Testing 14 moments of five fermion modes

The c are fermion operators, and n = c†c. Does any state have these means?
  (a) ⟨n₁⟩ = 0.92, ⟨n₂⟩ = 0.64, ⟨n₄⟩ = 0.32, ⟨n₅⟩ = 0.6, ⟨n₁n₅⟩ = 0.56, ⟨n₂n₅⟩ = 0.4, ⟨n₃n₄⟩ = 0.2, ⟨n₃n₅⟩ = 0.16, ⟨c†₁c₂⟩ = −0.12, ⟨c†₄c₅⟩ = 0.04, ⟨n₃c†₄c₅⟩ = 0.16, ⟨n₅c†₁c₂⟩ = 0.16, ⟨c†₁c†₃c₅c₄⟩ = 0.08, ⟨c†₂c†₃c₅c₄⟩ = 0.08
  (b) ⟨n₁⟩ = 0.44, ⟨n₂⟩ = 0.36, ⟨n₄⟩ = 0.36, ⟨n₅⟩ = 0.56, ⟨n₁n₅⟩ = 0.36, ⟨n₂n₅⟩ = 0, ⟨n₃n₄⟩ = 0.04, ⟨n₃n₅⟩ = 0.04, ⟨c†₁c₂⟩ = 0.08, ⟨c†₄c₅⟩ = 0.04, ⟨n₃c†₄c₅⟩ = 0.04, ⟨n₅c†₁c₂⟩ = 0, ⟨c†₁c†₃c₅c₄⟩ = 0.08, ⟨c†₂c†₃c₅c₄⟩ = 0.16
  (c) ⟨n₁⟩ = 0.44, ⟨n₂⟩ = 0.6, ⟨n₄⟩ = 0.22, ⟨n₅⟩ = 0.36, ⟨n₁n₅⟩ = 0.32, ⟨n₂n₅⟩ = 0.02, ⟨n₃n₄⟩ = 0.02, ⟨n₃n₅⟩ = 0.02, ⟨c†₁c₂⟩ = −0.1, ⟨c†₄c₅⟩ = 0.04, ⟨n₃c†₄c₅⟩ = 0.02, ⟨n₅c†₁c₂⟩ = 0.02, ⟨c†₁c†₃c₅c₄⟩ = −0.1, ⟨c†₂c†₃c₅c₄⟩ = −0.2
  (d) ⟨n₁⟩ = 0.32, ⟨n₂⟩ = 0.82, ⟨n₄⟩ = 0.6, ⟨n₅⟩ = 0.6, ⟨n₁n₅⟩ = 0.22, ⟨n₂n₅⟩ = 0.32, ⟨n₃n₄⟩ = 0.08, ⟨n₃n₅⟩ = 0.08, ⟨c†₁c₂⟩ = −0.1, ⟨c†₄c₅⟩ = 0.18, ⟨n₃c†₄c₅⟩ = −0.32, ⟨n₅c†₁c₂⟩ = −0.28, ⟨c†₁c†₃c₅c₄⟩ = −0.1, ⟨c†₂c†₃c₅c₄⟩ = 0

(a) For A = x₁·c†₃c₄ + x₂·c†₃c₅ + x₃·c†₅c₁ + x₄·c†₅c₂ with real x, every state has ⟨A†A⟩ = xᵀMx ≥ 0 (the G condition). Here Mᵢⱼ is the real part of ⟨Oᵢ†Oⱼ⟩, for the operators O in A. The given means are real, so the adjoint of each operator has the same mean:
  M₁₁ = ⟨n₄⟩ − ⟨n₃n₄⟩; M₁₂ = ⟨c†₄c₅⟩ − ⟨n₃c†₄c₅⟩; M₁₃ = −⟨c†₁c†₃c₅c₄⟩; M₁₄ = −⟨c†₂c†₃c₅c₄⟩
  M₂₂ = ⟨n₅⟩ − ⟨n₃n₅⟩; M₂₃ = 0; M₂₄ = 0
  M₃₃ = ⟨n₁⟩ − ⟨n₁n₅⟩; M₃₄ = ⟨c†₁c₂⟩ − ⟨n₅c†₁c₂⟩
  M₄₄ = ⟨n₂⟩ − ⟨n₂n₅⟩
With the given numbers, M = [[0.12, −0.12, −0.08, −0.08], [−0.12, 0.44, 0, 0], [−0.08, 0, 0.36, −0.28], [−0.08, 0, −0.28, 0.24]]. No principal 2 × 2 minor is negative. Completing squares,
  25xᵀMx = (1/11)(−3x₁ + 11x₂)² + (1/6)(−2x₁ − 7x₃ + 6x₄)² + (1/30)(−26x₁ + 5x₃)² − (1156/55)x₁².

The squared forms are independent, so a negative coefficient makes xᵀMx negative for some x, and no state has these means. For example, A = c†₃c₄ + c†₅c₁ + c†₅c₂ demands ⟨n₁⟩ + ⟨n₂⟩ + ⟨n₄⟩ + 2⟨c†₁c₂⟩ − ⟨n₁n₅⟩ − ⟨n₂n₅⟩ − ⟨n₃n₄⟩ − 2⟨n₅c†₁c₂⟩ − 2⟨c†₁c†₃c₅c₄⟩ − 2⟨c†₂c†₃c₅c₄⟩ ≥ 0, but 0.92 + 0.64 + 0.32 + 2·(−0.12) − 0.56 − 0.4 − 0.2 − 2·0.16 − 2·0.08 − 2·0.08 = −0.16.

(b) With the given numbers, M = [[0.32, 0, −0.08, −0.16], [0, 0.52, 0, 0], [−0.08, 0, 0.08, 0.08], [−0.16, 0, 0.08, 0.36]]. Completing squares,
  25xᵀMx = 13x₂² + 2(−x₁ + x₃ + x₄)² + (2/3)(3x₁ − x₄)² + (19/3)x₄².

No square has a negative coefficient, which proves nothing by itself. But the means are those of −|11000⟩ − |10100⟩ + 3|10001⟩ − 2|01100⟩ + 2|01010⟩ + |00110⟩ + |00101⟩ − 2|00011⟩ (created in the order of the modes), of squared norm 25.

(c) With the given numbers, M = [[0.2, 0.02, 0.1, 0.2], [0.02, 0.34, 0, 0], [0.1, 0, 0.12, −0.12], [0.2, 0, −0.12, 0.58]]. Completing squares,
  50xᵀMx = (1/17)(x₁ + 17x₂)² + (1/6)(5x₁ + 6x₃ − 6x₄)² + (1/23)(15x₁ + 23x₄)² − (9403/2346)x₁².

No state has these means: A = c†₃c₄ − 2c†₅c₁ − c†₅c₂ demands 4⟨n₁⟩ + ⟨n₂⟩ + ⟨n₄⟩ + 4⟨c†₁c₂⟩ − 4⟨n₁n₅⟩ − ⟨n₂n₅⟩ − ⟨n₃n₄⟩ − 4⟨n₅c†₁c₂⟩ + 4⟨c†₁c†₃c₅c₄⟩ + 2⟨c†₂c†₃c₅c₄⟩ ≥ 0, but 4·0.44 + 0.6 + 0.22 + 4·(−0.1) − 4·0.32 − 0.02 − 0.02 − 4·0.02 + 4·(−0.1) + 2·(−0.2) = −0.02.

(d) With the given numbers, M = [[0.52, 0.5, 0.1, 0], [0.5, 0.52, 0, 0], [0.1, 0, 0.1, 0.18], [0, 0, 0.18, 0.5]]. Completing squares,
  50xᵀMx = (1/25)(9x₃ + 25x₄)² + (1/26)(25x₁ + 26x₂)² + (1/1100)(125x₁ + 44x₃)² − (7003/572)x₁².

No state has these means: A = c†₃c₄ − c†₃c₅ − c†₅c₁ demands ⟨n₁⟩ + ⟨n₄⟩ + ⟨n₅⟩ − 2⟨c†₄c₅⟩ − ⟨n₁n₅⟩ − ⟨n₃n₄⟩ − ⟨n₃n₅⟩ + 2⟨n₃c†₄c₅⟩ + 2⟨c†₁c†₃c₅c₄⟩ ≥ 0, but 0.32 + 0.6 + 0.6 − 2·0.18 − 0.22 − 0.08 − 0.08 + 2·(−0.32) + 2·(−0.1) = −0.06.